Ground-state bootstrap of coupled anharmonic modes

On the whole of ℝ², with ħ = 1, H = ½(p_x² + p_y²) + V and
  V = −x² + x⁴ + 2y² + y⁴ − 0.5x²y + 0.1x²y².
Bound the ground energy E₀ on both sides.

Bounds, including derived ones, are rounded outwards (lower ones down, upper ones up). Widths and growth factors come from the printed numbers, and keep two significant digits.

The ground state is invariant under x → −x. The partial derivatives of V are
  V_x = 4x³ + 0.2xy² − xy − 2x
  V_y = 0.2x²y + 4y³ − 0.5x² + 4y
Stationarity, ⟨[H, O]⟩ = 0, gives
  O = xp_x: ⟨p_x²⟩ = 4⟨x⁴⟩ + 0.2⟨x²y²⟩ − ⟨x²y⟩ − 2⟨x²⟩
  O = yp_y: ⟨p_y²⟩ = 0.2⟨x²y²⟩ + 4⟨y⁴⟩ − 0.5⟨x²y⟩ + 4⟨y²⟩
  O = p_y: 0.2⟨x²y⟩ + 4⟨y³⟩ − 0.5⟨x²⟩ + 4⟨y⟩ = 0
So E₀ = ⟨ε⟩, with ε = 3x⁴ + 0.3x²y² + 3y⁴ − 1.25x²y − 2x² + 4y².

Every state has ⟨O†O⟩ ≥ 0, and the ground state also has ⟨O†[H, O]⟩ ≥ 0, as O cannot lower its energy. For O = ∂_x + W, with a polynomial W, these are ⟨P⟩ ≥ 0 and ⟨N⟩ ≥ 0, where
  P = xV_x + W² − W_x, N = ½V_xx − 2WV_x + 0.5|∇W|², and likewise in the other variables.

From below:
  O = ∂_x + 0.8x: P₁ = 4x⁴ + 0.2x²y² − x²y − 1.36x² − 0.8
  O = ∂_y + 2.2y − 0.2x² + 0.1y²: P₂ = 0.04x⁴ + 0.16x²y² + 4.01y⁴ − 1.38x²y + 0.44y³ + 8.84y² − 0.2y − 2.2
  ε − 0.5P₁ − 0.5P₂ = 0.98x⁴ + 0.12x²y² + 0.995y⁴ − 0.06x²y − 0.22y³ − 1.32x² − 0.42y² + 0.1y + 1.5
This equals 1 + vᵀGv, where the positive pivots of G's Gaussian elimination show that it is a sum of squares:
  v = (y², x², y, 1), G = [0.995, 0.06, −0.11, −0.23; 0.06, 0.98, −0.03, −0.66; −0.11, −0.03, 0.04, 0.05; −0.23, −0.66, 0.05, 0.5], pivots ≈ 1.0, 0.98, 0.027, 0.016
Hence E₀ ≥ 1.

From above:
  O = ∂_x + 3x: N₃ = −24x⁴ − 1.2x²y² + 6x²y + 18x² + 0.1y² − 0.5y + 3.5
  O = ∂_y + 2.7y: N₄ = −1.08x²y² − 21.6y⁴ + 2.7x²y + 0.1x² − 15.6y² + 5.645
  −ε − 0.14N₃ − 0.21N₄ + 0.01V_y = 0.36x⁴ + 0.0948x²y² + 1.536y⁴ − 0.155x²y + 0.04y³ − 0.546x² − 0.738y² + 0.11y − 1.67545
This equals −1.98 + vᵀGv:
  v = (y², x², y, 1), G = [1.536, 0.0474, 0.02, −0.38; 0.0474, 0.36, −0.0775, −0.273; 0.02, −0.0775, 0.022, 0.055; −0.38, −0.273, 0.055, 0.30455], pivots ≈ 1.5, 0.36, 0.0047, 0.018
Hence E₀ ≤ 1.98.

Give weight 1 to x and y and weight 2 to each momentum. Both conditions, for all O up to a total weight, and stationarity, for products of two such O, form a semidefinite program in the moments. Its least and greatest ⟨H⟩ bound E₀, and its duals are checked exactly. The width between the bounds is relative to the zero-point energy, E₀ − min V ≈ 1.74.

constraints | free moments | lower | upper | width | seconds
⟨V⟩ with position moments only | 8 | −0.2579 | none | — | 0.02
weight 2, without ⟨O†[H, O]⟩ ≥ 0 | 7 | 1.02 | none | — | 0.03
weight 2 (8 operators) | 10 | 1.02 | 1.94 | 0.53 | 0.04
weight 3 (16 operators) | 20 | 1.4748 | 1.570 | 0.055 | 0.07
weight 4 (30 operators) | 30 | 1.482724 | 1.4858 | 0.0018 | 0.2
weight 5 (50 operators) | 48 | 1.48277572 | 1.482788 | 7.1×10⁻⁶ | 0.8
weight 6 (80 operators) | 65 | 1.48277595 | 1.48277604 | 5.2×10⁻⁸ | 3

Trial states give E₀ ≤ 1.4846 (Hartree product) and E₀ ≤ 1.48277597 (44 oscillator states a variable). The bootstrap's upper bound passes the first at weight 5.

With constraints left out at weight 4, each bound's distance from the opposite end of the best interval, [1.48277595, 1.48277597], grows by the factor in brackets:

restriction | lower | upper
momenta appear in no product | 1.468 (×280) | 1.93 (×150)
no O above weight 2 mixes variables | 1.48237 (×7.8) | 1.497 (×4.7)
⟨O†O⟩ only without momenta | 1.11 (×7200) | 1.64 (×52)
no O of weight 4 acts on x | 1.4751 (×150) | 1.566 (×28)
no O of weight 4 acts on y | 1.48242 (×6.8) | 1.507 (×8.0)

The same constraints bound other means. The further columns are uncertified.

mean of | certified at weight 4 | a loose optimum at weight 2, without ⟨O†[H, O]⟩ ≥ 0 | Hartree product state
y | [0.02977, 0.03016] | 0.048 | 0.030
x² | [0.3792, 0.3840] | 0.6490 | 0.38
y² | [0.19990, 0.19996] | 0.22 | 0.20
x²y² | [0.07607, 0.07705] | 0.15 | 0.076
x⁴ | [0.3669, 0.3699] | 0.4213 | 0.37
p_x² | [0.7057, 0.7095] | 0.39 | 0.71

The loose optimum has ⟨x⁴⟩/⟨x²⟩² = 1.00, as if |x| took a single value, while the true ratio is in [2.488, 2.573]. O = x + 0.05xy − 0.11x³ has zero mean, ⟨O[H, O]⟩ ≤ 0.3968 and ⟨O²⟩ ≥ 0.3065, so E₁ − E₀ ≤ 1.295 (diagonalization gives 1.272). The variance of x is at least 0.379, so the dipole sum rule makes its polarizability at least 4 × 0.379² ≥ 0.574.